A sum of squares for the Majorana–Hubbard model on a triangle with three tails

The γᵢ are Hermitian, with γᵢγⱼ + γⱼγᵢ = 2δᵢⱼ, and act on 8 states, of both fermion parities. A string is a Hermitian product such as iγ₁γ₂, and squares to 1. Enclose the lowest eigenvalue E₀ of
  (a) H = −iγ₁γ₂ − iγ₁γ₃ − iγ₁γ₄ − iγ₂γ₃ − iγ₂γ₅ − iγ₃γ₆ − 2γ₁γ₂γ₃γ₅
  (b) H = −2iγ₁γ₂ − 2iγ₁γ₃ − 2iγ₁γ₄ − 2iγ₂γ₃ − 2iγ₂γ₅ − 2iγ₃γ₆ − γ₁γ₂γ₄γ₅ − γ₂γ₃γ₅γ₆

Bounds are rounded outwards (lower ones down, upper ones up). Unless stated otherwise, percentages come from the rounded numbers as printed.

(a) Giving each term its own lowest eigenvalue, E₀ ≥ −8. The aim is to write the energy as a constant plus squares A†A, whose means cannot be negative. Take
  A₁ = 10 − 3iγ₁γ₃ − 4iγ₂γ₃ − 4iγ₂γ₅ − 4iγ₃γ₆ + 3iγ₃γ₅
    A₁² = 166 − 60iγ₁γ₃ − 80iγ₂γ₃ − 80iγ₂γ₅ − 80iγ₃γ₆ + 60iγ₃γ₅ + 24γ₁γ₂γ₃γ₅ + 32γ₂γ₃γ₅γ₆
  A₂ = 2iγ₁γ₂ − 8iγ₁γ₃ + 6iγ₂γ₅ − 3γ₂γ₃ + 3γ₃γ₄ − iγ₁γ₂γ₅γ₆
    A₂†A₂ = 123 − 12iγ₁γ₃ − 96γ₁γ₂γ₃γ₅ − 48iγ₁γ₂ − 48iγ₁γ₄ − 16γ₂γ₃γ₅γ₆ − 36iγ₃γ₅ + 6iγ₁γ₂γ₃γ₄γ₅γ₆
Let W = 3A₁² + 5A₂†A₂, and compare it with the energy term by term:
operator | coefficient in W | in 240H
iγ₁γ₂ | 5·(−48) = −240 | −240
iγ₁γ₃ | 3·(−60) + 5·(−12) = −240 | −240
iγ₁γ₄ | 5·(−48) = −240 | −240
iγ₂γ₃ | 3·(−80) = −240 | −240
iγ₂γ₅ | 3·(−80) = −240 | −240
iγ₃γ₆ | 3·(−80) = −240 | −240
γ₁γ₂γ₃γ₅ | 3·24 + 5·(−96) = −408 | −480
iγ₃γ₅ | 3·60 + 5·(−36) = 0 | 0
γ₂γ₃γ₅γ₆ | 3·32 + 5·(−16) = 16 | 0
iγ₁γ₂γ₃γ₄γ₅γ₆ | 5·6 = 30 | 0
1 | 3·166 + 5·123 = 1113 | 0
So 240H = W − 1113 − 72γ₁γ₂γ₃γ₅ − 16γ₂γ₃γ₅γ₆ − 30iγ₁γ₂γ₃γ₄γ₅γ₆. As ⟨W⟩ ≥ 0 and no string's mean exceeds 1 in size, E₀ ≥ (−1113 − 72 − 16 − 30)/240 = −1231/240 ≥ −5.1292.

For an upper bound, start from the state with iγ₁γ₄ = iγ₂γ₅ = iγ₃γ₆ = 1. With c = cos θ and s = sin θ, U = exp(iθG/2) has U†PU = cP + i·sPG if P anticommutes with G. Apply U in turn for
  G = iγ₁γ₆, c₁ = 3/5, s₁ = 4/5
  G = iγ₃γ₅, c₂ = 12/13, s₂ = −5/13
  G = iγ₁γ₅, c₃ = 12/13, s₃ = 5/13
Only products of the fixed strings have nonzero means in the starting state, so ⟨iγ₁γ₂⟩ = c₂s₃ = 60/169, ⟨iγ₁γ₃⟩ = s₁c₂c₃ = 576/845, ⟨iγ₁γ₄⟩ = c₁c₃ = 36/65, ⟨iγ₂γ₃⟩ = −s₂ = 5/13, ⟨iγ₂γ₅⟩ = c₂c₃ = 144/169, ⟨iγ₃γ₆⟩ = c₁c₂ = 36/65, ⟨γ₁γ₂γ₃γ₅⟩ = s₁ = 4/5. This gives ⟨H⟩ = −60/169 − 576/845 − 36/65 − 5/13 − 144/169 − 36/65 − 2·(4/5) = −4209/845 ≤ −4.9810.

Hence −5.1292 ≤ E₀ ≤ −4.9810, a gap of 3.0% of the trial energy's depth below the spectrum's mean (at 0). Numerically (uncertified) E₀ ≈ −4.9964, so the lower bound has 90% of the slack. Of the unrounded lower bound's slack in the ground state, in shares rounded to add up, the squares in turn hold 22%, 18%, and the leftover terms 60%.

(b) Term by term, E₀ ≥ −14. Take
  A₁ = 10 − 3iγ₁γ₂ − 3iγ₁γ₃ − 6iγ₁γ₄ − iγ₂γ₃ − 2γ₂γ₃γ₅γ₆
    A₁² = 159 − 60iγ₁γ₂ − 60iγ₁γ₃ − 120iγ₁γ₄ − 20iγ₂γ₃ − 40γ₂γ₃γ₅γ₆ − 12γ₁γ₂γ₃γ₄ + 24iγ₁γ₂γ₃γ₄γ₅γ₆ − 4iγ₅γ₆
  A₂ = 2γ₁ − 2γ₃ − 6γ₅ − 5iγ₂ − 2γ₁γ₂γ₄
    A₂†A₂ = 73 − 20iγ₁γ₂ − 20iγ₂γ₃ + 8γ₁γ₂γ₃γ₄ − 60iγ₂γ₅ − 24γ₁γ₂γ₄γ₅ + 20iγ₁γ₄
  A₃ = 3γ₁ + 4γ₂ − 9γ₆ − 10iγ₃
    A₃†A₃ = 206 − 60iγ₁γ₃ − 80iγ₂γ₃ − 180iγ₃γ₆
Let W = 2A₁² + 3A₂†A₂ + A₃†A₃:
operator | in W | in 90H
iγ₁γ₂ | 2·(−60) + 3·(−20) = −180 | −180
iγ₁γ₃ | 2·(−60) − 60 = −180 | −180
iγ₁γ₄ | 2·(−120) + 3·20 = −180 | −180
iγ₂γ₃ | 2·(−20) + 3·(−20) − 80 = −180 | −180
iγ₂γ₅ | 3·(−60) = −180 | −180
iγ₃γ₆ | −180 | −180
γ₁γ₂γ₄γ₅ | 3·(−24) = −72 | −90
γ₂γ₃γ₅γ₆ | 2·(−40) = −80 | −90
γ₁γ₂γ₃γ₄ | 2·(−12) + 3·8 = 0 | 0
iγ₁γ₂γ₃γ₄γ₅γ₆ | 2·24 = 48 | 0
iγ₅γ₆ | 2·(−4) = −8 | 0
1 | 2·159 + 3·73 + 206 = 743 | 0
So 90H = W − 743 − 18γ₁γ₂γ₄γ₅ − 10γ₂γ₃γ₅γ₆ − 48iγ₁γ₂γ₃γ₄γ₅γ₆ + 8iγ₅γ₆. Thus E₀ ≥ (−743 − 18 − 10 − 48 − 8)/90 = −827/90 ≥ −9.1889.

For an upper bound, start from the state with iγ₁γ₄ = iγ₂γ₅ = iγ₃γ₆ = 1. Apply U in turn for
  G = iγ₃γ₅, c₁ = 12/13, s₁ = −5/13
  G = iγ₂γ₄, c₂ = 12/13, s₂ = −5/13
  G = iγ₃γ₄, c₃ = 24/25, s₃ = −7/25
Then ⟨iγ₁γ₂⟩ = −s₂ = 5/13, ⟨iγ₁γ₃⟩ = −c₂s₃ = 84/325, ⟨iγ₁γ₄⟩ = ⟨γ₂γ₃γ₅γ₆⟩ = c₂c₃ = 288/325, ⟨iγ₂γ₃⟩ = −s₁c₂c₃ = 288/845, ⟨iγ₂γ₅⟩ = c₁c₂ = 144/169, ⟨iγ₃γ₆⟩ = ⟨γ₁γ₂γ₄γ₅⟩ = c₁c₃ = 288/325. This gives ⟨H⟩ = −2·(5/13) − 2·(84/325) − 2·(288/325) − 2·(288/845) − 2·(144/169) − 2·(288/325) − 288/325 − 288/325 ≤ −8.9888.

Hence −9.1889 ≤ E₀ ≤ −8.9888, a gap of 2.2% of the trial energy's depth below the spectrum's mean (at 0). Numerically E₀ ≈ −9.0327, so the lower bound has 78% of the slack. The squares hold 19%, 16%, 7%, and the leftover terms 58%.